Raising a lower bound for paired electrons, a few operators at a time: three Si–H σ bonds and one lone pair of silanol

Silanol (H₄OSi, SMILES O[SiH3]). Bond lengths in Å: Si–H4, Si–H6 1.46; Si–H5 1.45. We keep 8 electrons in 7 localized RHF/cc-pVDZ orbitals, and freeze the other 18. Filled in the mean field: 1 = sp(O), 2 = σ(Si–H5), 3 = σ(Si–H4), 4 = σ(Si–H6). Empty: 5 = σ*(Si–H4), 6 = σ*(Si–H6), 7 = σ*(Si–H5).

We keep only the states in which every orbital is empty or holds a pair (seniority zero), so that each orbital is a pseudospin. Let b_p remove the pair from orbital p, and n_p = b_p†b_p. Operators on different orbitals commute, b_p b_p = 0 and b_p b_p† = 1 − n_p. Then H = Σ ε_p n_p + Σ_(p<q) [V_pq n_p n_q + K_pq (b_p†b_q + b_q†b_p)], where ε is the energy of a pair, V the repulsion of two pairs and K the exchange integral. It is defined by these rounded values, in millihartree, and any others are zero.
ε1 = −4808, ε2 = −4773, ε3 = −4689, ε4 = −4689, ε5 = −3713, ε6 = −3713, ε7 = −3720
V12 = 939, V13 = 843, V14 = 843, V15 = 1011, V16 = 1011, V17 = 1034, V23 = 1058, V24 = 1058, V25 = 1146, V26 = 1146, V27 = 1758, V34 = 1073, V35 = 1737, V36 = 1149, V37 = 1144, V45 = 1149, V46 = 1737, V47 = 1144, V56 = 1205, V57 = 1205, V67 = 1205
K12 = 1, K13 = 1, K14 = 1, K15 = 9, K16 = 9, K17 = 10, K23 = 5, K24 = 5, K25 = 16, K26 = 16, K27 = 110, K34 = 5, K35 = 108, K36 = 16, K37 = 16, K45 = 16, K46 = 108, K47 = 16, K56 = 22, K57 = 22, K67 = 22

E₀ is the lowest energy of this H for 4 pairs. Leaving out states can only raise the energy, so a lower bound for this H is not one for the whole active space. ⟨H⟩ is linear in the moments, the expectation values of normal-ordered products. As H is real, we can take the state to be real, so that a product and its adjoint have the same moment. Minimizing ⟨H⟩ over all values of the moments that meet a chosen set of necessary conditions is a semidefinite program, and gives a lower bound (the moment or sum-of-squares hierarchy, or bootstrap).

The conditions that we impose are:
- Products of occupations have the moments of some probability distribution over determinants with 4 pairs. Any other moment has the box bounds ±0.5.
- The square O†O has ⟨O†O⟩ ≥ 0 for every real combination O of the operators in a chosen basis, so that their moment matrix ⟨A†B⟩ is positive semidefinite. The basis can hold products of b, b† and n on up to two orbitals. The matrix has a block for each change in the number of pairs: b (with nb), b† (with nb†), b†b (with 1, n and nn), bb and b†b†. A moment enters the program when it first appears in H or in a condition, so a larger basis can bring new unknowns. So we test a candidate on the known part of its matrix, leaving out the operators whose products with it are new moments.

This H is small enough to diagonalize, so we do that first. To make a trial state, we take the main kets of the exact lowest state, and optimize and round their amplitudes. This trial state, which we don't normalize, gives an upper bound. Its kets list the orbitals that hold a pair.
ψ = 500|1 2 3 4⟩ − 41|1 2 4 5⟩ − 41|1 2 3 6⟩ − 41|1 3 4 7⟩ − 4|1 2 3 5⟩ − 4|1 3 4 5⟩ − 4|1 2 4 6⟩ − 4|1 3 4 6⟩ + 3|1 2 5 6⟩ − 3|1 2 3 7⟩ − 3|1 2 4 7⟩ + 3|1 4 5 7⟩ + 3|1 3 6 7⟩ − 2|2 3 4 7⟩
Its energy is U ≈ −13172.421, and its correlation energy, counted from its first ket, is 27. The orbitals hold 2.00, 1.99, 1.99, 1.99, 0.01, 0.01 and 0.01 electrons. By the gap we mean U minus the lower bound, and by a gain or loss a rise or fall of the lower bound. We also use E₀ to judge our progress and decide when to stop.

We start with these operators in the basis:
Block b: b1, b2, b3, b4, b5, b6, b7
Block b†: b1†, b2†, b3†, b4†, b5†, b6†, b7†
The bound is then −13173.312.

At each step we look for single operators or small groups that would rule out the current minimizer, and shortlist them, mainly by cheap estimates that use ψ. We try each candidate by solving again, and keep the one that raises the bound most per operator. Those that we show or work through are picked afterwards: the winner, and a sample that favours large gains and violations. Choices are made before rounding, and ties or very near ties are broken arbitrarily. Gains, losses and computed bounds follow from the rounded gaps, so a very small gain or loss shows as zero. Moments, matrix entries, weights and other diagnostics are each rounded from unrounded values, so they can disagree in the last digits, or show as zero when small. Numbers are computed in floating point unless they are called proved. Proved bounds are rounded outwards, and the windows between them come from the printed numbers, as do percentages. By the minimizer we mean the optimal moments, taken near their analytic centre if they aren't unique.

The dual solution is a certificate: it writes ⟨H⟩ as the bound plus nonnegative terms, such as weighted squares. A term's slack is its value in ψ, so the slacks add up to the gap and show where the bound, or ψ, falls short. In a tight certificate, an operator's square can therefore have a large weight only if the operator nearly annihilates ψ. A certificate's split into squares isn't unique, so squares that we quote in different places can come from different splits. If a square averages to −v at the minimizer, forcing it up to zero should raise the bound by about kv²/2, where k is its stiffness. A new operator often gains more than that, since it allows other squares too. One extra solve gives the stiffness of every square: 1/k = gᵀ(∇²Φ)⁻¹g, where g is the gradient of that average with respect to the independent moments, and Φ = −μ Σ log det is the interior-point solver's barrier, summed over the blocks and scalar inequalities, at the central path's point with μ = gap/200.

Step 1. The gap is 0.891. We try 27 candidates, and show 11.
Terms with most slack, taking at most one from each block: 29⟨n1n2n3n6⟩ has 0.19; 29⟨n1n2n4n5⟩ has 0.19; the square of b1† + 0.75 b3† + 0.75 b4† + 0.56 b2† + … with weight 635 has 0.15.
(a) The minimizer has ⟨n3n4⟩ = 0.9928 (0.987 in ψ), ⟨n3⟩ = 0.9928, ⟨n4⟩ = 0.9928 and ⟨b3†b4⟩ = 0.0019. For O = n3b4† − n4b3†,
⟨O†O⟩ = [⟨n3⟩ − ⟨n3n4⟩] + [⟨n4⟩ − ⟨n3n4⟩] − 2⟨b3†b4⟩ = 0.0000 + 0.0000 − 0.0038 = −0.0038, against 0.011 in ψ.
Adding n3b4† and n4b3† would bring in 10 new moments, and give the enlarged matrix the lowest eigenvalue −0.0024, whose eigenvector's square has stiffness 36000, which suggests a gain of 0.10. They gain 0.081, and separately they gain 0.016 and 0.016.
(b) The minimizer has ⟨n6n7⟩ = 0.0072 (0.000 in ψ), ⟨n6⟩ = 0.0072, ⟨n7⟩ = 0.0072 and ⟨b6†b7⟩ = 0.0019. For O = b7†b6 − 0.7 n7 + 0.6 n6n7,
⟨O†O⟩ = [⟨n6⟩ − ⟨n6n7⟩] + 0.49⟨n7⟩ + 0.36⟨n6n7⟩ − 1.4⟨b6†b7⟩ − 0.84⟨n6n7⟩ = 0.0000 + 0.0035 + 0.0026 − 0.0027 − 0.0060 = −0.0026, against 0.0084 in ψ.
Adding b7†b6, n7 and n6n7 would give eigenvalue −0.0014 and stiffness 130000, so we expect 0.13. They gain 0.082.
(c) The minimizer has ⟨n5n7⟩ = 0.0072 (0.000 in ψ), ⟨n5⟩ = 0.0072 and ⟨b5†b7⟩ = 0.0019. For O = n5b7† − n7b5†,
⟨O†O⟩ = [⟨n5⟩ − ⟨n5n7⟩] + [⟨n7⟩ − ⟨n5n7⟩] − 2⟨b5†b7⟩ = 0.0000 + 0.0000 − 0.0038 = −0.0038, against 0.011 in ψ.
Adding n5b7† and n7b5† would bring in 10 new moments, and give eigenvalue −0.0019 and stiffness 80000, so we expect 0.14. They gain 0.082, and separately they gain 0.000 and 0.000.
Gains from other candidates: n5b6 → 0.016; n7b5 → 0.020; n7b6 → 0.020; n2b3† → 0.017; n2b4† → 0.017; n2b4† and n4b2† → 0.080; n5b6† and n6b5† → 0.081; n6b7† and n7b6† → 0.082.
We keep n5b7† and n7b5†.

Step 2. The gap is 0.809. We try 23 candidates, and show 10.
Slack in each block or other part of the certificate, leaving out any that rounds to zero: determinants 0.37, b 0.01, b† 0.43.
(a) The minimizer has ⟨n5n7⟩ = 0.0055 (0.000 in ψ), ⟨n3⟩ = 0.99, ⟨n5⟩ = 0.0070, ⟨b3†b5⟩ = −0.082 and ⟨n7b3†b5⟩ = 0.000. For O = b5 − 0.6 n7b5 + 0.1 b3,
⟨O†O⟩ = ⟨n5⟩ + 0.36⟨n5n7⟩ + 0.01⟨n3⟩ − 1.2⟨n5n7⟩ + 0.2⟨b3†b5⟩ − 0.12⟨n7b3†b5⟩ = 0.0070 + 0.0020 + 0.0099 − 0.0066 − 0.0164 + 0.0000 = −0.0041, against 0.00048 in ψ.
Adding n7b5 would give eigenvalue −0.0033 and stiffness 160000, so we expect 0.87, except that a gain can't exceed the gap. It gains 0.250.
(b) The minimizer has ⟨n2⟩ = 0.99, ⟨n7⟩ = 0.0072, ⟨b2†b7⟩ = −0.083 and ⟨n5b2†b7⟩ = 0.000. For O = b7 − 0.6 n5b7 + 0.1 b2,
⟨O†O⟩ = ⟨n7⟩ + 0.36⟨n5n7⟩ + 0.01⟨n2⟩ − 1.2⟨n5n7⟩ + 0.2⟨b2†b7⟩ − 0.12⟨n5b2†b7⟩ = 0.0072 + 0.0020 + 0.0099 − 0.0066 − 0.0166 + 0.0000 = −0.0041, against 0.00044 in ψ.
Adding n5b7 would give eigenvalue −0.0033 and stiffness 170000, so we expect 0.93, except that a gain can't exceed the gap. It gains 0.250.
(c) The minimizer has ⟨n5n7⟩ = 0.005 (0.000 in ψ). For A = b5†b7 and B = b5†b2,
⟨A†A⟩ = ⟨n7⟩ − ⟨n5n7⟩ = 0.0017
⟨A†B⟩ = ⟨b2†b7⟩ − ⟨n5b2†b7⟩ = −0.083, ⟨B†B⟩ = ⟨n2⟩ − ⟨n2n5⟩ = 0.99
So O = A + 0.1B has ⟨O†O⟩ = −0.0050, against 0.00041 in ψ.
Adding b5†b2 and b5†b7 would give eigenvalue −0.0052 and stiffness 79000, so we expect 1.1, except that a gain can't exceed the gap. They gain 0.228.
Gains from other candidates: b7†b6, n7 and n6n7 → 0.015; n6b7 → 0.003; n7b6 → 0.004; n2b4† → 0.003; n5b2† → 0.228; n7b3† → 0.229; b3†b7† and b5†b7† → 0.229.
We keep n7b5.

Step 3. The gap is 0.559. We try 30 candidates, and show 14.
Slack by part: determinants 0.37, b 0.08, b† 0.11.
Terms with most slack: 21⟨n1n2n3n6⟩ has 0.14; the square of b1† + 0.4 b4† + 0.35 b3† + 0.32 b2† + … with weight 851 has 0.07.
(a) The minimizer has ⟨n7⟩ = 0.00705 (0.00674 in ψ). For A = b2†, B = n7b2† and C = b5†,
⟨A†A⟩ = 1 − ⟨n2⟩ = 0.00701
⟨A†B⟩ = ⟨n7⟩ − ⟨n2n7⟩ = 0.007009, ⟨B†B⟩ = ⟨n7⟩ − ⟨n2n7⟩ = 0.00701
⟨A†C⟩ = ⟨b2†b5⟩ = −0.0101, ⟨B†C⟩ = ⟨n7b2†b5⟩ = −0.0001, ⟨C†C⟩ = 1 − ⟨n5⟩ = 0.99
So O = A − B + 0.01C has ⟨O†O⟩ = −0.00010, against 0.000068 in ψ.
Adding n7b2† would bring in 4 new moments, and give eigenvalue −0.000057 and stiffness 22000000, so we expect 0.036. It gains 0.048.
(b) The minimizer has ⟨n2n4⟩ = 0.993 (0.986 in ψ). For A = n4b2† and B = b4†,
⟨A†A⟩ = ⟨n4⟩ − ⟨n2n4⟩ = 0
⟨A†B⟩ = ⟨b2†b4⟩ = 0.0018, ⟨B†B⟩ = 1 − ⟨n4⟩ = 0.007
So O = A − 0.2B has ⟨O†O⟩ = −0.00044, against 0.0065 in ψ.
Adding n4b2† would bring in 7 new moments, and give eigenvalue −0.00048 and stiffness 9400, so we expect 0.001. It gains 0.003.
(c) The minimizer has ⟨n2⟩ = 0.99, ⟨n5⟩ = 0.00685, ⟨n2n5⟩ = 0.006834 and ⟨b2†b5⟩ = −0.0101. For O = b5 − n2b5 + 0.01 b2,
⟨O†O⟩ = ⟨n5⟩ + ⟨n2n5⟩ + 0.0001⟨n2⟩ − 2⟨n2n5⟩ + 0.02⟨b2†b5⟩ = 0.006850 + 0.006834 + 0.000099 − 0.013668 − 0.000202 = −0.000087, against 0.000040 in ψ.
Adding n2b5 would bring in 5 new moments, and give eigenvalue −0.000046 and stiffness 22000000, so we expect 0.023. It gains 0.038.
Gains from other candidates: the constant and b2†b5 → 0.008; n2 and b2†b5 → 0.008; n6, b6†b7 and n6n7 → 0.013; n3b6 → 0.000; n3b7 → 0.008; n7b1† → 0.000; n2b4† and n4b2† → 0.012; n5b3† → 0.040; n7b4† → 0.000; b2†b7† and b5†b7† → 0.048; b3†b5† and b5†b7† → 0.040.
We keep n7b2†.

Step 4. The gap is 0.511. We try 28 candidates, and show 9.
(a) The minimizer has ⟨n7b2†b6⟩ = −0.012 (0.000 in ψ; coefficient 0 in ⟨H⟩), ⟨n6n7⟩ = 0.007 (0.000 in ψ), ⟨n7⟩ = 0.007 and ⟨n2n7⟩ = 0.000. For O = n7b6† + 0.7 n7b2†,
⟨O†O⟩ = [⟨n7⟩ − ⟨n6n7⟩] + 0.49[⟨n7⟩ − ⟨n2n7⟩] + 1.4⟨n7b2†b6⟩ = 0.0000 + 0.0034 − 0.0168 = −0.0134, against 0.010 in ψ.
Adding n7b6† would bring in the new moments ⟨n7b1†b6⟩, ⟨n7b3†b6⟩ and ⟨n7b4†b6⟩, and give eigenvalue −0.017 and stiffness 1600, so we expect 0.23. It gains 0.106.
(b) The minimizer has ⟨n6n7⟩ = 0.0070 (0.000 in ψ), ⟨n2⟩ = 0.99, ⟨n6⟩ = 0.0071, ⟨n7⟩ = 0.0070, ⟨b2†b6⟩ = −0.012, ⟨b2†b7⟩ = −0.082 and ⟨b6†b7⟩ = 0.0019. For O = b7 + 0.8 n7b6 − 0.7 b6 + 0.1 b2,
⟨O†O⟩ = ⟨n7⟩ + 0.64⟨n6n7⟩ + 0.49⟨n6⟩ + 0.01⟨n2⟩ − 1.4⟨b6†b7⟩ + 0.2⟨b2†b7⟩ − 1.12⟨n6n7⟩ + 0.16⟨n7b2†b6⟩ − 0.14⟨b2†b6⟩ = 0.0249 (diagonal) − 0.0271 (cross terms) = −0.0022, against 0.0032 in ψ.
Adding n7b6 would bring in the new moments ⟨n7b1†b6⟩, ⟨n7b3†b6⟩ and ⟨n7b4†b6⟩, and give eigenvalue −0.0012 and stiffness 110000, so we expect 0.079. It gains 0.141.
(c) For O = n7b2 + 0.7 b6,
⟨O†O⟩ = ⟨n2n7⟩ + 0.49⟨n6⟩ + 1.4⟨n7b2†b6⟩ = 0.0000 + 0.0035 − 0.0168 = −0.0133, against 0.0034 in ψ.
Adding n7b2 would give eigenvalue −0.012 and stiffness 3400, so we expect 0.24. It gains 0.109.
Gains from other candidates: the constant, b2†b7 and b6†b7 → 0.105; b2†b6, b7†b2 and n7 → 0.097; b2†b6 and n2n7 → 0.097; b2†b7 and b6†b7 → 0.077; n2b4† → 0.003; b2b7 and b6b7 → 0.097.
We keep n7b6. The new certificate has n7b6 in the square of b7 + 0.16 n7b5 + 0.11 n7b6 − 0.1 b6 + …, with weight 650.

Step 5. The gap is 0.370. We try 24 candidates, and show 10.
Terms with most slack: 20⟨n1n2n3n6⟩ has 0.13; the square of b1† + 0.3 b4† + 0.24 b3† − 0.09 b2† + … with weight 1112 has 0.08.
(a) The minimizer has ⟨n7b1†b6⟩ = 0.037 (0.00 in ψ; coefficient 0 in ⟨H⟩), ⟨n6⟩ = 0.01, ⟨n7⟩ = 0.0069 and ⟨n1n7⟩ = 0.0068. For O = n7b1† − 0.04 b6†,
⟨O†O⟩ = [⟨n7⟩ − ⟨n1n7⟩] + 0.0016[1 − ⟨n6⟩] − 0.08⟨n7b1†b6⟩ = 0.00010 + 0.00158 − 0.00296 = −0.00128, against 0.0016 in ψ.
Adding n7b1† would bring in the new moments ⟨n7b1†b3⟩ and ⟨n7b1†b4⟩, and give eigenvalue −0.0015 and stiffness 11000, so we expect 0.012. It gains 0.039.
(b) The minimizer has ⟨n6n7⟩ = 0.002. For O = n7b6 − 0.9 n7b1,
⟨O†O⟩ = ⟨n6n7⟩ + 0.81⟨n1n7⟩ − 1.8⟨n7b1†b6⟩ = 0.002 + 0.006 − 0.067 = −0.059, against 0.0055 in ψ.
Adding n7b1 would bring in the new moments ⟨n7b1†b3⟩ and ⟨n7b1†b4⟩, and give eigenvalue −0.046 and stiffness 33, so we expect 0.035. It gains 0.015.
Gains from other candidates: b1†b6 and n7 → 0.014; b1†b6, n7 and n1n7 → 0.014; b1†b6 and n1n7 → 0.014; b1†b7 and b6†b7 → 0.014; n5b6 → 0.008; n7b6† → 0.017; b1b7 and b6b7 → 0.013; b1†b7† and b6†b7† → 0.018.
We keep n7b1†. The new certificate has n7b1† in the square of n7b1† − 0.68 b1† + 0.31 b2† + 0.005 b7† + …, with weight 1920, and its cross terms with n7b1† supply 19 of the coefficient 20 of ⟨b1†b7⟩ in ⟨H⟩.

Step 6. The gap is 0.331. We try 39 candidates, and show 6.
Slack by part: determinants 0.213, b 0.050, b† 0.068.
Gains from some candidates: b6†b5, n6 and n5n6 → 0.002; n5b6 → 0.008; n7b4 → 0.002; n3b4† → 0.000; n6b4† and n7b6† → 0.002; n7b6† → 0.002.
A larger group can help where its members can't. So when progress is slow, we may also add many of a block's operators at once, and repeatedly drop those that the certificate needs least. Of the groups along the way that are small enough for one step (never over 14) and keep over 15% of the gain that the pruning starts with, we take the one that gains most per operator. Blocks that lack fewer than four operators are left out. A dash means that the operators added gain too little to be worth pruning, or that pruning left no such group. In block b†b the pruning starts from only 40 of the missing operators.
block | missing operators | gain from all | group left by pruning | its gain | per operator
b†b | 71 | 0.243 | b4†b7, n5, b5†b6, b6†b5, b6†b7, n4n5, n4n6, n5n6 | 0.115 | 0.014
b | 40 | 0.243 | n4b3, n4b5, n4b6, n6b3, n6b5, n7b3 | 0.167 | 0.028
b† | 38 | 0.243 | n5b1†, n2b3†, n2b5†, n4b3†, n5b3†, n6b3†, n7b3†, n6b4†, n7b4†, n6b5†, n7b6† | 0.209 | 0.019
bb | 21 | 0.003 | – | – | –
b†b† | 21 | 0.003 | – | – | –
We keep n4b3, n4b5, n4b6, n6b3, n6b5 and n7b3.

With 12 operators added, the bound is −13172.585 and the gap is 0.164. We stop here, because little is left to gain in this way.

Gains from completing one block: b†b → 0.076; b → 0.076; b† → 0.076; bb → 0.025; b†b† → 0.026.
Putting every allowed operator into the basis would leave a gap of 0.088.

To see which of the first 5 choices still matter, we take each out of the final basis in turn:
operators | gain when added | loss if removed now
n5b7†, n7b5† | 0.082 | 0.097
n7b5 | 0.250 | 0.197
n7b2† | 0.048 | 0.201
n7b6 | 0.141 | 0.256
n7b1† | 0.039 | 0.044

The sum-of-squares certificate for the conditions that we chose, rounded to rational numbers and verified in exact arithmetic, proves E₀ ≥ −13172.585. These are some of its main squares:
weight | operator | slack
1388 | n7b2† − 0.83 b2† − 0.29 b1† + … | 0.003
1351 | b5 − 0.49 n6b5 − 0.48 n4b5 − 0.41 n7b5 + … | 0.008
1280 | b7 + 0.11 n7b5 + 0.09 n7b6 + 0.08 b2 + … | 0.017
656 | b3† + 0.08 b5† + … | 0.006
552 | b6 + 0.42 n4b5 + 0.41 n6b5 + 0.08 b4 + … | 0.024
80 | n6b5 + 0.37 n6b3 + 0.34 n4b3 − 0.32 b3 + … | 0.003
To see why b7 and b2 go together, note that b7|1 3 4 7⟩ = b2|1 2 3 4⟩. These kets have amplitudes −41 and 500 in ψ, so they cancel in b7 + 0.082 b2. Its square averages to 0.000089 in ψ, against 0.0067 for b7 alone.
Note that b3†|1 2 4 5⟩ = b5†|1 2 3 4⟩. These kets have amplitudes −41 and 500 in ψ, so they cancel in b3† + 0.082 b5†. Its square averages to 0.00010 in ψ, against 0.0068 for b3† alone.
Note that b6|1 2 3 6⟩ = b4|1 2 3 4⟩. These kets have amplitudes −41 and 500 in ψ, so they cancel in b6 + 0.082 b4. Its square averages to 0.00013 in ψ, against 0.0068 for b6 alone.

With the trial state, we have proved −13172.585 ≤ E₀ ≤ −13172.420, a window of 0.165, or 0.61% of ψ's correlation energy. Our earlier diagonalization gave E₀ ≈ −13172.508, so the lower bound is off by 0.077 and the upper by 0.088.